Order of two Bloch levels at R in a tetragonal lattice with space group P4/mmm

A particle in the infinite continuum has H = −∇² + V, with

V = 0.4 C₁ + 0.5 C₂ − 0.6 C₃
C₁ = cos x + cos y
C₂ = cos z
C₃ = cos x cos y cos z

The coordinates are the phases bᵢ·r of the cell's reciprocal basis, so ∇² = ∂x² + ∂y² + 1.5∂z², with energies in units of ħ²b₁²/2m. Reciprocal vectors G = (h, j, l) have integer entries, and |G|² = h² + j² + 1.5l².

At Bloch vector k = (1/2, 0, 1/2), sector A is even under (x, y, z) → (−x, y, z), and odd under (x, y, −z) and (−x, −y, −z). Sector B is even under (x, −y, z) and (−x, −y, −z), and odd under (−x, y, z). Bound their lowest levels, E_A and E_B, and Δ = E_B − E_A.

Bounds are rounded outwards (lower ones down, upper ones up). Percentages, and bounds on Δ for this V, come from the printed numbers.

Term by term V ≥ −(0.4×2 + 0.5×1 + 0.6×1) = −1.9, and subdividing the cell proves V ≥ v = −1.11.

Sector A has symmetrized waves of kinetic energy 0.625, 1.625, 2.625, …, of which twelve are needed.

function | kinetic energy t | mean square
f₁ = cos(x/2) sin(z/2) | 0.625 | 1/4
f₂ = cos(x/2) cos y sin(z/2) | 1.625 | 1/8
f₃ = cos(3x/2) sin(z/2) | 2.625 | 1/4
f₄ = cos(3x/2) cos y sin(z/2) | 3.625 | 1/8
f₅ = cos(x/2) sin(3z/2) | 3.625 | 1/4
f₆ = cos(x/2) cos 2y sin(z/2) | 4.625 | 1/8
f₇ = cos(x/2) cos y sin(3z/2) | 4.625 | 1/8
f₈ = cos(3x/2) sin(3z/2) | 5.625 | 1/4
f₉ = cos(3x/2) cos 2y sin(z/2) | 6.625 | 1/8
f₁₀ = cos(3x/2) cos y sin(3z/2) | 6.625 | 1/8
f₁₁ = cos(x/2) cos 2y sin(3z/2) | 7.625 | 1/8
f₁₂ = cos(3x/2) cos 2y sin(3z/2) | 9.625 | 1/8

C₁f₁ = (1/2) f₁ + f₂ + (1/2) f₃
C₂f₁ = −(1/2) f₁ + (1/2) f₅
C₃f₁ = −(1/4) f₂ − (1/4) f₄ + (1/4) f₇ + (1/4) f₁₀
Vf₁ = −0.05 f₁ + 0.55 f₂ + 0.2 f₃ + 0.15 f₄ + 0.25 f₅ − 0.15 f₇ − 0.15 f₁₀
C₁f₂ = (1/2) f₁ + (1/2) f₂ + (1/2) f₄ + (1/2) f₆
C₂f₂ = −(1/2) f₂ + (1/2) f₇
C₃f₂ = −(1/8) f₁ − (1/8) f₃ + (1/8) f₅ − (1/8) f₆ + (1/8) f₈ − (1/8) f₉ + (1/8) f₁₁ + (1/8) f₁₂
Vf₂ = 0.275 f₁ − 0.05 f₂ + 0.075 f₃ + 0.2 f₄ − 0.075 f₅ + 0.275 f₆ + 0.25 f₇ − 0.075 f₈ + 0.075 f₉ − 0.075 f₁₁ − 0.075 f₁₂

So f₁ has energy θ = 0.625 − 0.05 = 0.575, and squared couplings (after normalization) w₂ = 0.55²/2 = 0.15125, w₃ = 0.2² = 0.04, w₄ = 0.15²/2 = 0.01125, w₅ = 0.25² = 0.0625, w₇ = 0.15²/2 = 0.01125 and w₁₀ = 0.15²/2 = 0.01125. Orthogonal to f₁ and f₂, H ≥ t + v ≥ 2.625 − 1.11 = 1.515. So E = 0.37 is a lower bound if the Schur complement of H − E on f₁ and f₂ is nonnegative. Each other function lowers that by at most the product of its couplings over t + v − E, which leaves 1/4 × [[a, b], [b, c]], with
a = 0.205 − 0.04/1.145 − 0.07375/2.145 − 0.01125/3.145 − 0.01125/5.145 ≥ 0.1299
c = 0.6025 − 0.005625/1.145 − 0.025625/2.145 − 0.0690625/3.145 − 0.005625/4.145 − 0.0028125/5.145 − 0.0028125/6.145 − 0.0028125/8.145 ≥ 0.5609
|b| = |0.275 − 0.015/1.145 + 0.00375/2.145 + 0.01875/3.145| ≤ 0.2697
As a > 0 and ac ≥ b², E_A ≥ 0.37. From above, f₁ + u f₂ has energy (0.575 + 0.55 u + 0.7875 u²)/(1 + 0.5 u²), and u = −0.49 gives E_A ≤ 0.442.

Sector B starts at t = 0.625, 1.625, 2.625, …, of which twelve are needed.

function | t | mean square
g₁ = sin(x/2) sin(z/2) | 0.625 | 1/4
g₂ = sin(x/2) cos y sin(z/2) | 1.625 | 1/8
g₃ = sin(3x/2) sin(z/2) | 2.625 | 1/4
g₄ = sin(3x/2) cos y sin(z/2) | 3.625 | 1/8
g₅ = sin(x/2) sin(3z/2) | 3.625 | 1/4
g₆ = sin(x/2) cos 2y sin(z/2) | 4.625 | 1/8
g₇ = sin(x/2) cos y sin(3z/2) | 4.625 | 1/8
g₈ = sin(3x/2) sin(3z/2) | 5.625 | 1/4
g₉ = sin(3x/2) cos 2y sin(z/2) | 6.625 | 1/8
g₁₀ = sin(3x/2) cos y sin(3z/2) | 6.625 | 1/8
g₁₁ = sin(x/2) cos 2y sin(3z/2) | 7.625 | 1/8
g₁₂ = sin(3x/2) cos 2y sin(3z/2) | 9.625 | 1/8

C₁g₁ = −(1/2) g₁ + g₂ + (1/2) g₃
C₂g₁ = −(1/2) g₁ + (1/2) g₅
C₃g₁ = (1/4) g₂ − (1/4) g₄ − (1/4) g₇ + (1/4) g₁₀
Vg₁ = −0.45 g₁ + 0.25 g₂ + 0.2 g₃ + 0.15 g₄ + 0.25 g₅ + 0.15 g₇ − 0.15 g₁₀
C₁g₂ = (1/2) g₁ − (1/2) g₂ + (1/2) g₄ + (1/2) g₆
C₂g₂ = −(1/2) g₂ + (1/2) g₇
C₃g₂ = (1/8) g₁ − (1/8) g₃ − (1/8) g₅ + (1/8) g₆ + (1/8) g₈ − (1/8) g₉ − (1/8) g₁₁ + (1/8) g₁₂
Vg₂ = 0.125 g₁ − 0.45 g₂ + 0.075 g₃ + 0.2 g₄ + 0.075 g₅ + 0.125 g₆ + 0.25 g₇ − 0.075 g₈ + 0.075 g₉ + 0.075 g₁₁ − 0.075 g₁₂

Here θ = 0.625 − 0.45 = 0.175, and w₂ = 0.25²/2 = 0.03125, w₃ = 0.2² = 0.04, w₄ = 0.15²/2 = 0.01125, w₅ = 0.25² = 0.0625, w₇ = 0.15²/2 = 0.01125 and w₁₀ = 0.15²/2 = 0.01125. Keeping g₁ and g₂, with E = 0.093 below 2.625 − 1.11:
a = 0.082 − 0.04/1.422 − 0.07375/2.422 − 0.01125/3.422 − 0.01125/5.422 ≥ 0.018
c = 0.541 − 0.005625/1.422 − 0.025625/2.422 − 0.0390625/3.422 − 0.005625/4.422 − 0.0028125/5.422 − 0.0028125/6.422 − 0.0028125/8.422 ≥ 0.5124
|b| = |0.125 − 0.015/1.422 − 0.03375/2.422 − 0.01875/3.422| ≤ 0.0951
As a > 0 and ac ≥ b², E_B ≥ 0.093. From above, g₁ + u g₂ has energy (0.175 + 0.25 u + 0.5875 u²)/(1 + 0.5 u²), and u = −0.24 gives E_B ≤ 0.145.

So far −0.349 ≤ Δ ≤ −0.225, which already puts B lower. Now let P project on a sector's n functions of least kinetic energy, listed above or not. Ritz's upper bound ignores the rest. Schur's lower bound keeps the couplings to them, but lowers V to −1.11 among them. Aronszajn's lowers W = V + 1.11 ≥ 0 to WP(PWP)⁻¹PW, and also bounds the second level, which Temple's inequality needs.

sector | n | Ritz (upper) | Schur | Aronszajn | Temple | (upper − best lower)/splitting | time
A | 1 | 0.58 | 0.12 | 0.20 | −0.27 | 133% | 6 ms
A | 3 | 0.430 | 0.380 | 0.384 | 0.323 | 16% | 5 ms
A | 7 | 0.3971 | 0.3946 | 0.3947 | 0.3861 | 0.84% | 6 ms
A | 17 | 0.395117 | 0.395029 | 0.395032 | 0.394422 | 0.030% | 7 ms
A | 41 | 0.39503967 | 0.39503949 | 0.39503950 | 0.39503705 | 6.0×10⁻⁵% | 9 ms
B | 1 | 0.18 | 0.04 | 0.06 | −0.22 | 42% | 4 ms
B | 3 | 0.131 | 0.103 | 0.104 | 0.056 | 9.5% | 18 ms
B | 7 | 0.1124 | 0.1097 | 0.1098 | 0.0982 | 0.91% | 11 ms
B | 17 | 0.110170 | 0.110128 | 0.110129 | 0.109767 | 0.014% | 36 ms
B | 41 | 0.11013225 | 0.11013211 | 0.11013211 | 0.11012984 | 4.9×10⁻⁵% | 36 ms

Hence −0.28490756 ≤ Δ ≤ −0.28490725, and B is lower. Among all the levels at this k (uncertified), E_A is band 2 and E_B is band 1.

First-order perturbation theory gives Δ = −0.4. Second order gives 0.575 − 0.15125/1 − 0.04/2 − 0.07375/3 − 0.01125/4 − 0.01125/6 ≈ 0.3745 for A, which is provably too low, by about 7.2% of |Δ|. For B it gives 0.175 − 0.03125/1 − 0.04/2 − 0.07375/3 − 0.01125/4 − 0.01125/6 ≈ 0.0945, which is provably too low, by about 5.5% of |Δ|.

By Hellmann–Feynman, ⟨C⟩ is a level's slope in that term's amplitude. The means in the converged states are uncertified, and the last column is proved.

term | mean in f₁ | in state A | in g₁ | in state B | Δ without the term
C₁ | 1/2 | −0.01 | −1/2 | −0.77 | [−0.000001, 0.000001]
C₂ | −1/2 | −0.59 | −1/2 | −0.56 | [−0.299, −0.298]
C₃ | 0 | 0.13 | 0 | −0.04 | [−0.397, −0.396]